Ground-state bootstrap of a tetrahedron of double wells

On the whole of ℝ⁴, with ħ = 1, H = ½(p_x² + p_y² + p_z² + p_w²) + V and
  V = −0.5(x² + y² + z² + w²) + 0.5(x⁴ + y⁴ + z⁴ + w⁴) + 0.5(x² − z²)² + 3[(x² − w²)² + (x² − y²)² + (y² − w²)² + (y² − z²)² + (z² − w²)²].
Bound the ground energy E₀ on both sides.

Bounds, including derived ones, are rounded outwards (lower ones down, upper ones up). Widths, growth factors and percentages come from the printed numbers, and keep two significant digits.

Expanded, V = 7x⁴ − 6x²y² − x²z² − 6x²w² + 9.5y⁴ − 6y²z² − 6y²w² + 7z⁴ − 6z²w² + 9.5w⁴ − 0.5x² − 0.5y² − 0.5z² − 0.5w². The ground state is invariant under w → −w, z → −z, y → −y, x → −x, (y, w) → (w, y) and (x, z) → (z, x). The partial derivatives of V are
  V_x = 28x³ − 12xy² − 2xz² − 12xw² − x
  V_y = −12x²y + 38y³ − 12yz² − 12yw² − y
  V_z = −2x²z − 12y²z + 28z³ − 12zw² − z
  V_w = −12x²w − 12y²w − 12z²w + 38w³ − w
Stationarity, ⟨[H, O]⟩ = 0, gives
  O = xp_x: ⟨p_x²⟩ = 28⟨x⁴⟩ − 12⟨x²y²⟩ − 2⟨x²z²⟩ − 12⟨x²w²⟩ − ⟨x²⟩
  O = yp_y: ⟨p_y²⟩ = −12⟨x²y²⟩ + 38⟨y⁴⟩ − 12⟨y²z²⟩ − 12⟨y²w²⟩ − ⟨y²⟩
So E₀ = ⟨ε⟩, with ε = 21x⁴ − 18x²y² − 3x²z² − 18x²w² + 28.5y⁴ − 18y²z² − 18y²w² + 21z⁴ − 18z²w² + 28.5w⁴ − x² − y² − z² − w².

Every state has ⟨O†O⟩ ≥ 0, and the ground state also has ⟨O†[H, O]⟩ ≥ 0, as O cannot lower its energy. For O = ∂_x + W, with a polynomial W, these are ⟨P⟩ ≥ 0 and ⟨N⟩ ≥ 0, where
  P = xV_x + W² − W_x, N = ½V_xx − 2WV_x + 0.5|∇W|², and likewise in the other variables.

From below:
  O = ∂_x + 0.7x: P₁ = 28x⁴ − 12x²y² − 2x²z² − 12x²w² − 0.51x² − 0.7
  O = ∂_y + 0.7y: P₂ = −12x²y² + 38y⁴ − 12y²z² − 12y²w² − 0.51y² − 0.7
  O = ∂_z + 0.7z: P₃ = −2x²z² − 12y²z² + 28z⁴ − 12z²w² − 0.51z² − 0.7
  O = ∂_w + 0.7w: P₄ = −12x²w² − 12y²w² − 12z²w² + 38w⁴ − 0.51w² − 0.7
  ε − 0.5P₁ − 0.5P₂ − 0.5P₃ − 0.5P₄ = 7x⁴ − 6x²y² − x²z² − 6x²w² + 9.5y⁴ − 6y²z² − 6y²w² + 7z⁴ − 6z²w² + 9.5w⁴ − 0.745x² − 0.745y² − 0.745z² − 0.745w² + 1.4
This equals 0.2 + vᵀGv, where the positive pivots of G's Gaussian elimination show that it is a sum of squares:
  v = (w², z², y², x², 1), G = [9.5, −3, −3, −3, −0.3725; −3, 7, −3, −0.5, −0.3725; −3, −3, 9.5, −3, −0.3725; −3, −0.5, −3, 7, −0.3725; −0.3725, −0.3725, −0.3725, −0.3725, 1.2], pivots ≈ 9.5, 6.1, 6.0, 1.7, 0.090
Hence E₀ ≥ 0.2.

From above:
  O = ∂_x + 11x: N₅ = −616x⁴ + 264x²y² + 44x²z² + 264x²w² + 64x² − 6y² − z² − 6w² + 60
  O = ∂_y + 12y: N₆ = 288x²y² − 912y⁴ + 288y²z² + 288y²w² − 6x² + 81y² − 6z² − 6w² + 71.5
  O = ∂_z + 11z: N₇ = 44x²z² + 264y²z² − 616z⁴ + 264z²w² − x² − 6y² + 64z² − 6w² + 60
  O = ∂_w + 12w: N₈ = 288x²w² + 288y²w² + 288z²w² − 912w⁴ − 6x² − 6y² − 6z² + 81w² + 71.5
  −ε − 0.042N₅ − 0.038N₆ − 0.042N₇ − 0.038N₈ = 4.872x⁴ − 4.032x²y² − 0.696x²z² − 4.032x²w² + 6.156y⁴ − 4.032y²z² − 3.888y²w² + 4.872z⁴ − 4.032z²w² + 6.156w⁴ − 1.19x² − 1.346y² − 1.19z² − 1.346w² − 10.474
This equals −15.7 + vᵀGv:
  v = (w², z², y², x², 1), G = [6.156, −2.016, −1.944, −2.016, −0.673; −2.016, 4.872, −2.016, −0.348, −0.595; −1.944, −2.016, 6.156, −2.016, −0.673; −2.016, −0.348, −2.016, 4.872, −0.595; −0.673, −0.595, −0.673, −0.595, 5.226], pivots ≈ 6.2, 4.2, 3.9, 1.2, 0.39
Hence E₀ ≤ 15.7.

Give weight 1 to x, y, z and w and weight 2 to each momentum. Both conditions, for all O up to a total weight, and stationarity, for products of two such O, form a semidefinite program in the moments. Its least and greatest ⟨H⟩ bound E₀, and its duals are checked exactly. The width between the bounds is relative to the zero-point energy, E₀ − min V ≈ 4.77.

constraints | free moments | lower | upper | width | seconds
⟨V⟩ with position moments only | 7 | −0.5001 | none | — | 0.05
weight 2, without ⟨O†[H, O]⟩ ≥ 0 | 7 | 0.29 | none | — | 0.1
weight 2 (19 operators) | 7 | 0.29 | 15.26 | 3.1 | 0.1
weight 3 (55 operators) | 18 | 4.196 | 5.63 | 0.30 | 0.4
weight 4 (140 operators) | 39 | 4.2687 | 4.314 | 0.0095 | 1
weight 5 (316 operators) | 79 | 4.271018 | 4.27179 | 1.6×10⁻⁴ | 4
weight 6 (660 operators) | 148 | 4.2711131 | 4.2711218 | 1.8×10⁻⁶ | 27

Trial states give E₀ ≤ 4.308 (Hartree product) and E₀ ≤ 4.2711155 (15 oscillator states a variable). The bootstrap's upper bound passes the first at weight 5.

With constraints left out at weight 5, each bound's distance from the opposite end of the best interval, [4.2711131, 4.2711155], grows by the factor in brackets:

restriction | lower | upper
no product of two momenta | 4.2700 (×11) | 4.2803 (×14)
⟨O†O⟩ only without momenta | 4.213 (×600) | 4.349 (×120)
⟨O†[H, O]⟩ ≥ 0 only to weight 4, stationarity kept | 4.2687 (×25) | 4.314 (×63)
⟨O†O⟩ only to weight 4 | 4.27065 (×4.8) | 4.2802 (×13)
no O of weight 5 acts on y or w | 4.2692 (×20) | 4.299 (×41)

The same constraints bound other means. The further columns are uncertified.

mean of | certified at weight 5 | a loose optimum at weight 2, without ⟨O†[H, O]⟩ ≥ 0 | Hartree product state
x² | [0.18785, 0.18798] | 0.7328 | 0.18
y² | [0.17505, 0.17520] | 0.73 | 0.17
x²y² | [0.03578, 0.03589] | 0.54 | 0.032
y²w² | [0.03322, 0.03334] | 0.54 | 0.029
x⁴ | [0.09082, 0.09092] | 0.5370 | 0.087
p_x² | [1.42376, 1.42410] | 0.34 | 1.43

The loose optimum has ⟨x⁴⟩/⟨x²⟩² = 1.00, as if |x| took a single value, while the true ratio is in [2.570, 2.577]. The covariance of x² and y² is in [0.00284, 0.00301], so they are correlated. A Gaussian with variances 0.17, 0.15, 0.17 and 0.15 gives E₀ ≤ 4.538, above the best upper bound by 5.6% of the zero-point energy.